Boundary terms in a cluster bound for the Hubbard model on the triangular necklace at n = 1

Spin-½ electrons move on an infinite one-dimensional lattice with sites A, B and C in each cell. Each cell's bonds, with the far end's cell offset in brackets, are of three types:
  α (in triangles): A–B, A–C, with t = 1
  β (in triangles): B–C, with t = 1
  γ (backbone): A–A(1), with t = 0.25
Coordination numbers are 4 for A, and 2 for B and C.

  H = −Σ_bonds t T_ij + Σ_sites U d_i,

with T_ij = Σ_σ (c†_iσ c_jσ + h.c.), n_i = n_i↑ + n_i↓ and d_i = n_i↑ n_i↓. Here U = 3. There is n = 1 electron per site, and e is the ground-state energy per site.

Take the cluster A0 B0 A1 B1 C1 A2, with sites numbered 1 to 6 in that order. Sites are named by position, so B1 is site B of cell 1. Which equalities between the means of equivalent operators raise its lower bound on e most, once the weights of H's own terms are optimized?

Bounds are rounded outwards (lower ones down, upper ones up). Gaps and percentages come from the printed numbers.

Averaging a ground state over the lattice's symmetries keeps its energy and gives equivalent terms equal means. The equivalent sites are B ~ C. So if a cluster operator h has the same total coefficient, for each type of term, as one cell of H − μ Σ n_i, then 3e − 3μ = ⟨h⟩, which is at least the lowest level λ of h over all sectors of particle number and Sᶻ. Each bound has its own best μ, and a cluster's means refer to a mixture of the lowest states of h with the right density. The cluster has the bonds α 12 34 35, β 45, γ 13 36. Equal weights give
  h = −(2/3)(T_12 + T_34 + T_35) − T_45 − 0.125(T_13 + T_36) + (d_1 + d_3 + d_6) + 2(d_2 + d_4 + d_5) − μ[(1/3)(n_1 + n_3 + n_6) + (2/3)(n_2 + n_4 + n_5)],
and e ≥ −0.82432 at μ ≈ 2.98. The largest sector has 400 states. Some of the means that should agree are (uncertified)
  d_1 0.089, d_3 0.115, d_6 0.093;
  d_2 0.201, d_4 0.125, d_5 0.125;
  T_12 1.735, T_34 0.505, T_35 0.505;
  T_13 0.247, T_36 1.028;
  n_1 0.894, n_3 1.035, n_6 1.080;
  n_2 1.120, n_4 0.937, n_5 0.937.
The optimized weights, at μ = 2.32, round to
  h = −2(T_34 + T_35)/2 − T_45 − 0.13 T_13 − 0.12 T_36 + 0.07 d_1 + 2.87 d_3 + 0.06 d_6 + 6(d_4 + d_5)/2 − 0.05 n_1 − 2.22 n_3 − 0.05 n_6 − 4.64(n_4 + n_5)/2.
With 0, 1, 2, … electrons the lowest levels are about 0.00, −4.29, −7.86, −8.45, −8.570, −8.608, −8.610, −8.610, −8.610, −8.596, −8.27, −6.60, −4.92. The proved minimum gives e ≥ [−8.60999 + 2.32 × 3]/3 ≥ −0.55000. A separate certificate, not shown, has less rounded coefficients, and its own minimum over all particle numbers gives −0.54923.

Upper bounds come from trial states. Uncorrelated sites, filled at random so as to minimize just the on-site terms, have energy 0. A Hartree–Fock state in a doubled cell (local spins up to 0.36, hardly any net spin) gives e ≤ −0.46565. Matrix-product states of bond dimension 16, 40 and 100 give e ≤ −0.53499, −0.53564 and −0.53572. A gap is the distance from a lower bound to −0.53572, relative to the energy 0.53572 gained over the uncorrelated sites.

If operators F and G are equivalent in the lattice, a multiple of F − G may be added to h, and the best one forces ⟨F⟩ = ⟨G⟩. We write S_i for the spin at i and X_ij = Σ_σ (c†_iσ c_jσ + h.c.) n_i,−σ. For the five types of operator whose means disagree most, among simple ones on up to three orbitals, imposing just the most violated relation gives
  n_1 S_3·S_4 − n_3 S_1·S_2, with mean 0.305: e ≥ −0.54893;
  S_3·S_5 − S_1·S_2, with mean 0.287: e ≥ −0.54879;
  n_2 S_3·S_4 − n_4 S_1·S_2, with mean 0.274: e ≥ −0.54883;
  n_2 S_3·S_5 − n_5 S_1·S_2, with mean 0.274: e ≥ −0.54883;
  n_1 T_23 − n_3 T_46, with mean 0.262: e ≥ −0.54876.
Each step below makes such trials and keeps the best, reoptimizing all coefficients. An arrow is a translation, and ~ another symmetry.
step | F | G | their sites | ⟨F⟩, ⟨G⟩ before | both after | lower bound | its rise as a share of the starting gap
1 | n_1 T_23 | n_3 T_46 | A0 B0 A1 → A1 B1 A2 | −0.092, −0.354 | −0.155 | −0.54876 | 3.5%
2 | n_3 T_46 | n_3 T_56 | A1 B1 A2 ~ A1 C1 A2 | −0.155, −0.534 | −0.314 | −0.54723 | 11%
3 | X_53 | X_21 | C1 A1 ~ B0 A0 | 0.282, 0.149 | 0.282 | −0.54707 | 1.2%
4 | S_3·S_4 | S_1·S_2 | A1 B1 → A0 B0 | −0.036, −0.168 | −0.033 | −0.54689 | 1.3%
5 | X_35 | X_12 | A1 C1 ~ A0 B0 | 0.429, 0.362 | 0.425 | −0.54639 | 3.7%
6 | X_32 | X_64 | A1 B0 → A2 B1 | −0.098, −0.143 | −0.103 | −0.54629 | 0.7%
7 | X_32 | X_65 | A1 B0 ~ A2 C1 | −0.103, −0.167 | −0.123 | −0.54598 | 2.3%
8 | n_1 S_3·S_6 | n_6 S_1·S_3 | A0 A1 A2 ~ A2 A0 A1 | −0.331, −0.367 | −0.348 | −0.54593 | 0.4%
9 | n_1 T_45 | n_6 T_45 | A0 B1 C1 ~ A2 B1 C1 | 1.545, 1.521 | 1.545 | −0.54591 | 0.1%
10 | X_56 | X_23 | C1 A2 ~ B0 A1 | −0.020, −0.043 | −0.027 | −0.54585 | 0.4%
11 | n_5 T_23 | n_2 T_15 | C1 B0 A1 ~ B0 A0 C1 | −0.180, −0.213 | −0.188 | −0.54582 | 0.2%
12 | n_4 T_23 | n_2 T_14 | B1 B0 A1 ~ B0 A0 B1 | −0.180, −0.221 | −0.194 | −0.54575 | 0.5%

Optimizing the weights of H's terms imposes 11 relations and gives −0.54923. Whole families, with P_ij = c†_i↑ c†_i↓ c_j↓ c_j↑ + h.c., Y_ij = Σ_σ (c†_iσ c_jσ + h.c.)(n_i,−σ − n_j,−σ)², S_ij = ½ c†_i σ c_j + h.c. (σ being the Pauli matrices) and R_kij = c†_k↑ c†_k↓ (c_i↓ c_j↑ + c_j↓ c_i↑) + h.c., add to that:
family | more relations | lower bound | share of that gap closed
+ X_ij | 19 | −0.54595 | 24%
+ n_k T_ij | 28 | −0.54683 | 18%
+ T_ij | 4 | −0.54706 | 16%
+ d_k T_ij | 28 | −0.54723 | 15%
+ S_k·S_ij | 28 | −0.54735 | 14%
+ R_kij | 28 | −0.54740 | 14%
+ Y_ij | 7 | −0.54757 | 12%
+ n_k S_i·S_j | 28 | −0.54803 | 8.9%
+ n_i d_j | 19 | −0.54830 | 6.9%
+ d_k S_i·S_j | 28 | −0.54848 | 5.6%
+ S_i·S_j | 7 | −0.54863 | 4.4%
+ n_k n_i n_j | 8 | −0.54900 | 1.7%
+ n_i n_j | 7 | −0.54905 | 1.3%
+ P_ij | 7 | −0.54906 | 1.3%
+ d_i d_j | 7 | −0.54907 | 1.2%
+ the families on up to two orbitals together | 77 | −0.54534 | 29%
The first eight families' largest mismatches at the optimized weights are X_53 0.286 against X_21 0.099; n_1 T_23 −0.092 against n_3 T_46 −0.354; T_23 0.002 against T_46 −0.242; d_6 T_34 0.129 against d_3 T_12 0.088; S_1·S_35 0.156 against S_3·S_12 0.026; R_213 0.001 against R_436 −0.054; Y_23 0.0005 against Y_15 −0.128; n_1 S_3·S_4 −0.057 against n_3 S_1·S_2 −0.362.
The last row took 13 s from a warm start, and the twelve chosen relations reach 89% of its gain over their starting point.

The gap 0.00962 of the best bound splits among the terms of H by the difference of their uncertified means:
term | coefficient per site | mean in the bound | in the best trial state | part of the gap
d_i on A | 1 | 0.15319 | 0.14623 | −0.00696
d_i on B and C | 2 | 0.09695 | 0.09354 | −0.00682
T_ij on α bonds | −2/3 | 0.53813 | 0.48296 | 0.03678
T_ij on β bonds | −1/3 | 1.43038 | 1.52170 | −0.03044
T_ij on γ bonds | −1/12 | 0.68263 | 0.47792 | 0.01706

Result: −0.54534 ≤ e ≤ −0.53572, a gap of 1.8%. The lower bound comes from adding the families on up to two orbitals together, by a separate certificate that is not shown. The best mean-field energy found, −0.46565, is too high by 0.07007 to 0.07969.